# A lower bound from separate bonds, with squares for the couplings between them: one C–Se σ bond and one Se–H σ bond of methaneselenol

Methaneselenol (CH₄Se, SMILES C[SeH]). Bond lengths in Å: C–Se 1.96; Se–H6 1.45. We keep 4 electrons in 4 atom-centred combinations of RHF/def2-SVP orbitals, and freeze the other 40. They are 1 = sp(Se→H6), 2 = s(H6), 3 = sp(C→Se), 4 = sp(Se→C). Only the Coulomb integrals (pp|qq) and the larger exchange integrals (pq|pq) are kept, and the mean field of the others is included in h.

H = Σ h_pq E_pq + ½ Σ (pq|rs) (E_pq E_rs − δ_qr E_ps), where E_pq = a†_p↑ a_q↑ + a†_p↓ a_q↓. It is defined by these rounded integrals, in millihartree, with h_pq = h_qp and (pq|rs) = (qp|rs) = (rs|pq). Any others are zero.
h11 = −1524, h22 = −1462, h33 = −1427, h44 = −1518, h12 = −296, h13 = −61, h14 = −51, h23 = −8, h24 = −56, h34 = −269
(11|11) = 525, (11|22) = 404, (11|33) = 284, (11|44) = 434, (22|22) = 779, (22|33) = 225, (22|44) = 303, (33|33) = 726, (33|44) = 377, (44|44) = 510
(14|14) = 45

Proved bounds are rounded outwards, the gaps between them come from the printed numbers, and a number after “at most” is rounded up. Means, estimates and other approximate numbers below are rounded one at a time, so a list of them can miss its exact total in the last digit, and one that shows as zero may just be small. The bounds and gains that are used to compare choices come from unrounded coefficients, so a proof with rounded ones can differ from them. Choices that are combined are tuned again together, so their gains do not simply add.

The aim is to bound the lowest energy E of 4 electrons from below, while solving nothing larger than two orbitals. Write E12 for E_pq with p = 1 and q = 2, n1 = E11, T12 = E12 + E21, d1 = n1 (n1 − 1)/2 for double occupation, and |X|² = X†X.

An exchange integral K = (pq|pq) contributes −½ K n_p n_q − 2K S_p·S_q + K P_pq to H, where S_p is the spin in orbital p and P_pq = (E_pq² + E_qp²)/2 moves a pair. Between fragments, count its first term as part of the Coulomb repulsion.

## Choosing the fragments

Keep together pairs of orbitals that form bonds in the Hartree–Fock state, and give each fragment the number of electrons that it has there, rounded:
A: orbitals 1 and 2, joined by h12 = −296, with two electrons
B: orbitals 3 and 4, joined by h34 = −269, with two electrons
Solving each bond in the mean field of the rest gives occupations near m = (1, 1, 1, 1). The potential that these put on each orbital from the other fragments is (695.5, 528, 509, 714.5). Measure each fragment's excess of electrons Q, and each bond's dipole D, from them:
QA = n1 + n2 − 2, QB = n3 + n4 − 2
DA = (n1 − n2)/2, DB = (n3 − n4)/2

Then, with the mean field's double counting as the constant,
H = −1223.5 + HA + HB + W − 61 T13 − 51 T14 − 8 T23 − 56 T24 − 90 S1·S4 + 45 P14
HA = −828.5 n1 − 934 n2 + 525 d1 + 779 d2 + 404 n1 n2 − 296 T12
HB = −918 n3 − 803.5 n4 + 726 d3 + 510 d4 + 377 n3 n4 − 269 T34
W = 305.875 QA QB − 102.75 QA DB + 83.75 QB DA − 49.5 DA DB

## A trial state

Each bond's lowest singlet comes from a 3 × 3 matrix. With the electrons created in the order of their orbitals, up before down, the fragments' states are close to
φA = 42|20⟩ + 50|↑↓⟩ − 50|↓↑⟩ + 39|02⟩, with ⟨HA⟩ ≈ −1839.6 and ⟨DA²⟩ ≈ 0.40
φB = 41|20⟩ + 50|↑↓⟩ − 50|↓↑⟩ + 40|02⟩, with ⟨HB⟩ ≈ −1775.3 and ⟨DB²⟩ ≈ 0.40
From the unrounded means, their product Φ has an energy of about −4838.4. Mixing in a little of what the couplings do to it, in amounts that are tuned numerically with the whole of H, gives
ψ = (1 + 0.04 DA DB + 0.04 E13 + 0.04 E14 + 0.04 E41 + 0.04 E42) Φ
and summing exactly over its determinants shows that E ≤ −4841.2.

## A first bound

Each T lies between −2 and 2, so the hops between fragments contribute at least −352. Each P_pq − 2 S_p·S_q is at least −1, as its two parts act on different occupations, so the exchange contributes at least −45. W has only cross terms, and since 2xy ≥ −x² − y², it becomes a sum of squares once enough of each Q² and D² is added. What is added is subtracted from that fragment's Hamiltonian. The amounts are tuned numerically. A Q² costs nothing so long as the fragment still prefers its own number of electrons, but a D² costs its mean value, so the tuning keeps those small.

Completing squares exactly, with the last Q eliminated, confirms that
W + 378 QA² + 351 QB² + 34 DA² + 37 DB² ≥ 0.
Subtract from each fragment's Hamiltonian all the terms that were added for it to complete squares, and also μQ, with μ = −164, which changes nothing as the Q add up to zero. Its lowest levels with each number of electrons, rounded down, are then these.

| fragment | 0 | 1 | 2 | 3 | 4 |
| --- | --- | --- | --- | --- | --- |
| A | −1840.0 | −1732.5 | −1853.4 | −1711.5 | −1789.0 |
| B | −1732.0 | −1660.1 | −1790.2 | −1680.3 | −1775.0 |

Adding the lowest of each gives E ≥ −1223.5 − 352 − 45 − 1853.4 − 1790.2 = −5264.1.

The lower bound is at most 422.9 below the upper bound. Evaluating each nonnegative part in ψ shows where that slack lies.

| part | slack |
| --- | --- |
| the bound on the hops | 345.2 |
| the bound on the exchange | 45.2 |
| the quadratic form | 30.0 |
| fragment A, above its lowest level | 1.4 |
| fragment B, above its lowest level | 1.1 |

## What to improve

The couplings lower the energy from Φ to ψ by only about 2.8, as they act at second order, while this bound pays for them at first order. The cure is to use squares whose large part gives zero on Φ.

For the hops, it may help to use each bond's bonding and antibonding orbitals, which are nearly full and nearly empty unless the bond is stretched. Name them after the bond, with a star for antibonding. Before normalizing, simple ones are
A = (1, 1) and A* = (1, −1) on orbitals 1 and 2, with ⟨nA*⟩ ≈ 0.02 in φA
B = (1, 1) and B* = (1, −1) on orbitals 3 and 4, with ⟨nB*⟩ ≈ 0.02 in φB
Between the normalized orbitals, the hops are
−88 T(A, B) + 19 T(A, B*) − 24 T(A*, B) − 29 T(A*, B*)

With the best coefficients, better squares would gain this much (computed, not proved).

| better squares for | gain |
| --- | --- |
| the hops as they stand | 168.5 |
| the hops in terms of bonding and antibonding orbitals | 332.7 |
| the exchange | 38.7 |
| the dipoles | 27.2 |

Combined with the exchange and the dipoles, the two ways of treating the hops would gain about 256.6 and 401.6 in all, when tuned together. Treat the hops in terms of bonding and antibonding orbitals, the exchange and the dipoles.

Besides rounding, two things can make a proof fall short: its tuning leaves safety margins, and it doesn't split a coupling between two fragments if either unrounded part would be under a fifth of it.

## Squares for the hops that Pauli's principle blocks

A hop τ T between two nearly full orbitals p and q can hardly act. Summing over spin, |α a_p† − τ a_q†|²/α = τ T_pq + α (2 − n_p) + (τ²/α)(2 − n_q), in which both new terms nearly vanish on Φ. Between two nearly empty orbitals, use |α a_p + τ a_q|²/α in the same way. With α tuned, and rounding up,
−88 T(A, B) + 93.4(2 − nA) + 83(2 − nB) ≥ 0
−29 T(A*, B*) + 30.8 nA* + 27.4 nB* ≥ 0

## Squares for the charge transfer

Let [Q > 0] and [Q < 0] project on too many and too few electrons in the fragment of orbital p. Removing an electron from p either starts from Q > 0 or ends at Q < 0, so, summing over spin,
|α a_p [Q > 0] + τ a_q|²/α + |α′ a_p† [Q < 0] − τ a_q†|²/α′ = τ T_pq + α n_p [Q > 0] + (τ²/α) n_q + α′ (2 − n_p) [Q < 0] + (τ²/α′)(2 − n_q).
The terms with α and α′ act only on ionized fragments, whose levels have room to come down. A hop's coefficient can be split into a part τ for each of its ends, to use the room in both fragments. With tuned values, and rounding up,
12.5 T(A, B*) + 24 nA [QA > 0] + 6.6 nB* + 160(2 − nA) [QA < 0] + (2 − nB*) ≥ 0
6.5 T(A, B*) + 81 nB* [QB > 0] + 0.6 nA + 12(2 − nB*) [QB < 0] + 3.6(2 − nA) ≥ 0
−9.5 T(A*, B) + 115 nA* [QA > 0] + 0.8 nB + 19(2 − nA*) [QA < 0] + 4.8(2 − nB) ≥ 0
−14.5 T(A*, B) + 25 nB [QB > 0] + 8.5 nA* + 177(2 − nB) [QB < 0] + 1.2(2 − nA*) ≥ 0

## Squares for the exchange

The spin S_p of one orbital in a bond turns the bond's singlet into its triplet. So does the anti-Hermitian spin current S_pq − S_qp, where S_pq = ½ a_p† σ a_q with σ the Pauli matrices. A combination Y of the two annihilates the singlet if, apart from its sign, the current's coefficient is the covalent amplitude divided by the sum of the ionic ones. Rounding that gives
Y1 = S1 − 0.62(S12 − S21)
Y4 = S4 + 0.62(S34 − S43)

For a spin S_r in another fragment, summing over components, |α Y_p + ½ τ S_r|²/α = τ S_p·S_r + α |Y_p|² + (τ²/4α) S_r², and α can grow until an excited level of p's fragment comes down to its ground state. With tuned values, and rounding up,
−52 S1·S4 + 176|Y1|² + 3.9 S4² ≥ 0
−38 S1·S4 + 128|Y4|² + 2.9 S1² ≥ 0

Removing a pair from orbital p, with b_p = a_p↓ a_p↑, either starts from Q > 0 in its fragment or ends at Q < −1. With brackets for the projectors on these, and e_p = 1 − n_p + d_p for an empty orbital, the squares |α b_p [Q > 0] + τ b_q|²/α + |α′ b_p† [Q < −1] + τ b_q†|²/α′ give, after rounding up,
25 P14 + 102 d1 [QA > 0] + 6.2 d4 + 257 e1 [QA < −1] + 2.5 e4 ≥ 0
20 P14 + 93 d4 [QB > 0] + 4.4 d1 + 198 e4 [QB < −1] + 2.1 e1 ≥ 0

## Squares for the dispersion

Give half of each product of two dipoles to each of its bonds. The terms of W with a dipole are then Σ D V, where the fields are
VA = 83.75 QB − 24.75 DB
VB = −102.75 QA − 24.75 DA
D doesn't vanish on a bond's state φ, but the anti-Hermitian current E_pq − E_qp excites φ in nearly the same way. So R = D + y (E_pq − E_qp) nearly annihilates it, when y minimizes the length of Rφ:
RA = DA − 0.4(E12 − E21), with ⟨|RA|²⟩ ≈ 0.001 in φA
RB = DB − 0.4(E34 − E43), with ⟨|RB|²⟩ ≈ 0.000 in φB
The current drops out of the cross term of the square w |R + V/2w|² = w |R|² + D V + V²/4w, because it commutes with V. That replaces D V by −V²/4w, a polarization energy, and subtracts w |R|² from the bond's Hamiltonian. So w can grow until that brings one of the bond's other levels down to φ. Tuning all the coefficients together gives w = 143 for A and w = 152 for B. What is left of W is its terms with two Q, which we call W′.

## The improved bound

Completing squares exactly, with the last Q eliminated, confirms that
W′ − VA²/572 − VB²/608 + 183 QA² + 182 QB² + 3 DA² + 3 DB² ≥ 0.
Subtract from each fragment's Hamiltonian all the terms that were added for it to complete squares, and also μQ, with μ = −144, which changes nothing as the Q add up to zero. Its lowest levels with each number of electrons, rounded down, are then these.

| fragment | 0 | 1 | 2 | 3 | 4 |
| --- | --- | --- | --- | --- | --- |
| A | −1833.5 | −1845.7 | −1851.5 | −1845.5 | −1513.2 |
| B | −1772.1 | −1782.5 | −1788.2 | −1782.1 | −1519.8 |

Adding the lowest of each gives E ≥ −1223.5 − 1851.5 − 1788.2 = −4863.2.

The lower bound is at most 22.0 below the upper bound. Evaluating each nonnegative part in ψ shows where that slack lies.

| part | slack |
| --- | --- |
| the squares for T(A, B) | 4.3 |
| the squares for T(A, B*) | 1.4 |
| the squares for T(A*, B) | 1.8 |
| the squares for T(A*, B*) | 1.5 |
| the squares for S1·S4 | 3.5 |
| the squares for P14 | 3.5 |
| the square with RA | 0.4 |
| the square with RB | 0.3 |
| the quadratic form | 1.7 |
| fragment A, above its lowest level | 1.5 |
| fragment B, above its lowest level | 2.1 |

## Result

So −4863.2 ≤ E ≤ −4841.2 is proved for this Hamiltonian. The window is 22.0 millihartree wide. Diagonalizing in floating point gives E ≈ −4842.5, which isn't part of the proof.

# The same method for two Si–H σ bonds and one unpaired electron of F···H···SiH₃ with H1 1.63 Å from F and 1.50 Å from Si

The reacting complex F···H···SiH₃, with H1 1.63 Å from F and 1.50 Å from Si, in a straight line. Bond lengths in Å: Si–H6 1.46. We keep 5 electrons in 5 atom-centred combinations of ROHF/cc-pVDZ orbitals of the doublet, and freeze the other 22. They are 1 = s(H1), 2 = sp(Si→H1), 3 = sp(Si→H6), 4 = s(H6), 5 = p(F). Only the Coulomb integrals (pp|qq) and the larger exchange integrals (pq|pq) are kept, and the mean field of the others is included in h. Off-diagonal elements of h that are smaller than 20 millihartree are dropped.

H = Σ h_pq E_pq + ½ Σ (pq|rs) (E_pq E_rs − δ_qr E_ps), where E_pq = a†_p↑ a_q↑ + a†_p↓ a_q↓. It is defined by these rounded integrals, in units of 10 millihartree, with h_pq = h_qp and (pq|rs) = (qp|rs) = (rs|pq). Any others are zero.
h11 = −175, h22 = −149, h33 = −145, h44 = −154, h55 = −169, h12 = −28, h13 = −4, h15 = −11, h23 = −4, h24 = −4, h34 = −28
(11|11) = 80, (11|22) = 39, (11|33) = 28, (11|44) = 22, (11|55) = 34, (22|22) = 46, (22|33) = 38, (22|44) = 28, (22|55) = 20, (33|33) = 46, (33|44) = 39, (33|55) = 16, (44|44) = 78, (44|55) = 14, (55|55) = 96
(23|23) = 4

The aim is to bound the lowest energy E of 5 electrons from below, while solving nothing larger than two orbitals.

## Choosing the fragments

Keep together pairs of orbitals that form bonds in the Hartree–Fock state, and give each fragment the number of electrons that it has there, rounded:
A: orbitals 1 and 2, joined by h12 = −28, with two electrons
B: orbitals 3 and 4, joined by h34 = −28, with two electrons
C: orbital 5, with one electron
Solving each bond in the mean field of the rest gives occupations near m = (1.1, 0.9, 0.9, 1.1, 1). The potential that these put on each orbital from the other fragments is (83.4, 83.2, 79.2, 63.4, 85.2). Measure each fragment's excess of electrons Q, and each bond's dipole D, from them:
QA = n1 + n2 − 2, QB = n3 + n4 − 2, QC = n5 − 1
DA = (n1 − n2)/2 − 0.1, DB = (n3 − n4)/2 + 0.1

Then, with the mean field's double counting as the constant,
H = −196.42 + HA + HB + HC + W − 4 T13 − 11 T15 − 4 T23 − 4 T24 − 8 S2·S3 + 4 P23
HA = −91.6 n1 − 65.8 n2 + 80 d1 + 46 d2 + 39 n1 n2 − 28 T12
HB = −65.8 n3 − 90.6 n4 + 46 d3 + 78 d4 + 39 n3 n4 − 28 T34
HC = −83.8 n5 + 96 d5
W = 28.5 QA QB + 27 QA QC + 7 QA DB + 15 QB QC − 7 QB DA + 14 QC DA + 2 QC DB − 2 DA DB

## A trial state

Each bond's lowest singlet comes from a 3 × 3 matrix. With the electrons created in the order of their orbitals, up before down, the fragments' states are close to
φA = 46|20⟩ + 50|↑↓⟩ − 50|↓↑⟩ + 36|02⟩, with ⟨HA⟩ ≈ −164.11 and ⟨DA²⟩ ≈ 0.40
φB = 36|20⟩ + 50|↑↓⟩ − 50|↓↑⟩ + 46|02⟩, with ⟨HB⟩ ≈ −163.52 and ⟨DB²⟩ ≈ 0.40
φC = |↑⟩, with ⟨HC⟩ ≈ −83.80
From the unrounded means, their product Φ has an energy of about −607.85. Mixing in a little of what the couplings do to it, in amounts that are tuned numerically with the whole of H, gives
ψ = (1 + 0.07 E15 + 0.04 E23 + 0.03 E24 − 0.04 E25 + 0.03 E31 + 0.04 E32 + 0.14 E51 + 0.12 E52) Φ
and summing exactly over its determinants shows that E ≤ −610.22.

## A first bound

Each T lies between −2 and 2, so the hops between fragments contribute at least −46. Each P_pq − 2 S_p·S_q is at least −1, as its two parts act on different occupations, so the exchange contributes at least −4.

Completing squares exactly, with the last Q eliminated, confirms that
W + 30.7 QA² + 30.3 QB² + 32.6 QC² + 3.5 DA² + 1.5 DB² ≥ 0.
Subtract from each fragment's Hamiltonian all the terms that were added for it to complete squares, and also μQ, with μ = −21, which changes nothing as the Q add up to zero. Its lowest levels with each number of electrons, rounded down, are then these.

| fragment | 0 | 1 | 2 | 3 | 4 |
| --- | --- | --- | --- | --- | --- |
| A | −164.84 | −162.00 | −165.52 | −134.07 | −113.64 |
| B | −163.22 | −160.46 | −164.12 | −132.54 | −112.02 |
| C | −53.60 | −83.80 | −83.20 | none | none |

Adding the lowest of each gives E ≥ −196.42 − 46 − 4 − 165.52 − 164.12 − 83.8 = −659.86.

The lower bound is at most 49.64 below the upper bound.

| part | slack |
| --- | --- |
| the bound on the hops | 41.41 |
| the bound on the exchange | 4.01 |
| the quadratic form | 3.46 |
| fragment A, above its lowest level | 0.46 |
| fragment B, above its lowest level | 0.10 |
| fragment C, above its lowest level | 0.19 |
| rounding of the total and of the rows above | 0.01 |

## What to improve

The couplings lower the energy from Φ to ψ by only about 2.37, as they act at second order, while this bound pays for them at first order.

For the hops, it may help to use each bond's bonding and antibonding orbitals, which are nearly full and nearly empty unless the bond is stretched. Before normalizing, simple ones are
A = (1, 1) and A* = (1, −1) on orbitals 1 and 2, with ⟨nA*⟩ ≈ 0.03 in φA
B = (1, 1) and B* = (1, −1) on orbitals 3 and 4, with ⟨nB*⟩ ≈ 0.03 in φB
Between the normalized orbitals, the hops are
−6 T(A, B) − 2 T(A, B*) + 2 T(A*, B) − 2 T(A*, B*) − (11/√2) T(A, 5) − (11/√2) T(A*, 5)

With the best coefficients, better squares would gain this much (computed, not proved).

| better squares for | gain |
| --- | --- |
| the hops as they stand | 22.01 |
| the hops in terms of bonding and antibonding orbitals | 29.01 |
| the exchange | 3.72 |
| the dipoles | 1.91 |

Combined with the exchange and the dipoles, the two ways of treating the hops would gain about 31.04 and 36.32 in all, when tuned together. Treat the hops in terms of bonding and antibonding orbitals, the exchange and the dipoles.

## Squares for the hops that Pauli's principle blocks

With α tuned, and rounding up,
−6 T(A, B) + 3.86(2 − nA) + 9.33(2 − nB) ≥ 0
−2 T(A*, B*) + 1.22 nA* + 3.3 nB* ≥ 0

## Squares for the charge transfer

With tuned values, and rounding up,
−2 T(A, B*) + 16 nB* [QB > 0] + 0.25 nA + 3.5(2 − nB*) [QB < 0] + 1.15(2 − nA) ≥ 0
2 T(A*, B) + 5.7 nB [QB > 0] + 0.71 nA* + 10(2 − nB) [QB < 0] + 0.4(2 − nA*) ≥ 0
−(11/√2) T(A, 5) + 13.3 nA [QA > 0] + 4.55 n5 + 13.5(2 − nA) [QA < 0] + 4.49(2 − n5) ≥ 0
−(11/√2) T(A*, 5) + 7.16 n5 [QC > 0] + 8.46 nA* + 28.8(2 − n5) [QC < 0] + 2.11(2 − nA*) ≥ 0

## Squares for the exchange

The spin S_p of one orbital in a bond turns the bond's singlet into its triplet. So does the anti-Hermitian spin current S_pq − S_qp, where S_pq = ½ a_p† σ a_q with σ the Pauli matrices. A combination Y of the two annihilates the singlet if, apart from its sign, the current's coefficient is the covalent amplitude divided by the sum of the ionic ones. Rounding that gives
Y3 = S3 − 0.61(S34 − S43)

With tuned values, and rounding up,
−8 S2·S3 + 18|Y3|² + 0.89 S2² ≥ 0

Removing a pair from orbital p, with b_p = a_p↓ a_p↑, either starts from Q > 0 in its fragment or ends at Q < −1. With brackets for the projectors on these, and e_p = 1 − n_p + d_p for an empty orbital, the squares |α b_p [Q > 0] + τ b_q|²/α + |α′ b_p† [Q < −1] + τ b_q†|²/α′ give
4 P23 + 12 d3 [QB > 0] + 1.34 d2 + 43 e3 [QB < −1] + 0.38 e2 ≥ 0

## Squares for the dispersion

The terms of W with a dipole are then Σ D V, where the fields are
VA = −7 QB + 14 QC − DB
VB = 7 QA + 2 QC − DA
D doesn't vanish on a bond's state φ, but the anti-Hermitian current E_pq − E_qp excites φ in nearly the same way. So R = D + y (E_pq − E_qp) nearly annihilates it, when y minimizes the length of Rφ:
RA = DA − 0.41(E12 − E21), with ⟨|RA|²⟩ ≈ 0.000 in φA
RB = DB − 0.41(E34 − E43), with ⟨|RB|²⟩ ≈ 0.000 in φB
Tuning all the coefficients together gives w = 16.1 for A and w = 14.2 for B.

## The improved bound

Completing squares exactly, with the last Q eliminated, confirms that
W′ − VA²/64.4 − VB²/56.8 + 19.3 QA² + 11.1 QB² + 11.6 QC² + 0.2 DA² + 0.2 DB² ≥ 0.
Subtract from each fragment's Hamiltonian all the terms that were added for it to complete squares, and also μQ, with μ = −14, which changes nothing as the Q add up to zero. Its lowest levels with each number of electrons, rounded down, are then these.

| fragment | 0 | 1 | 2 | 3 | 4 |
| --- | --- | --- | --- | --- | --- |
| A | −147.79 | −170.22 | −170.88 | −170.58 | −131.39 |
| B | −161.21 | −163.18 | −164.11 | −162.73 | −111.35 |
| C | −92.18 | −92.84 | −92.62 | none | none |

Adding the lowest of each gives E ≥ −196.42 − 170.88 − 164.11 − 92.84 = −624.25.

The lower bound is at most 14.03 below the upper bound.

| part | slack |
| --- | --- |
| the squares for T(A, B) | 0.39 |
| the squares for T(A, B*) | 0.34 |
| the squares for T(A*, B) | 0.59 |
| the squares for T(A*, B*) | 0.10 |
| the squares for T(A, 5) | 7.06 |
| the squares for T(A*, 5) | 3.94 |
| the squares for S2·S3 | 0.41 |
| the squares for P23 | 0.32 |
| the square with RA | 0.11 |
| the square with RB | 0.03 |
| the quadratic form | 0.16 |
| fragment A, above its lowest level | 0.33 |
| fragment B, above its lowest level | 0.20 |
| fragment C, above its lowest level | 0.01 |
| rounding of the total and of the rows above | 0.04 |

## Result

So −624.25 ≤ E ≤ −610.22 is proved for this Hamiltonian. The window is 14.03 wide (about 140 millihartree). Diagonalizing in floating point gives E ≈ −610.51, which isn't part of the proof.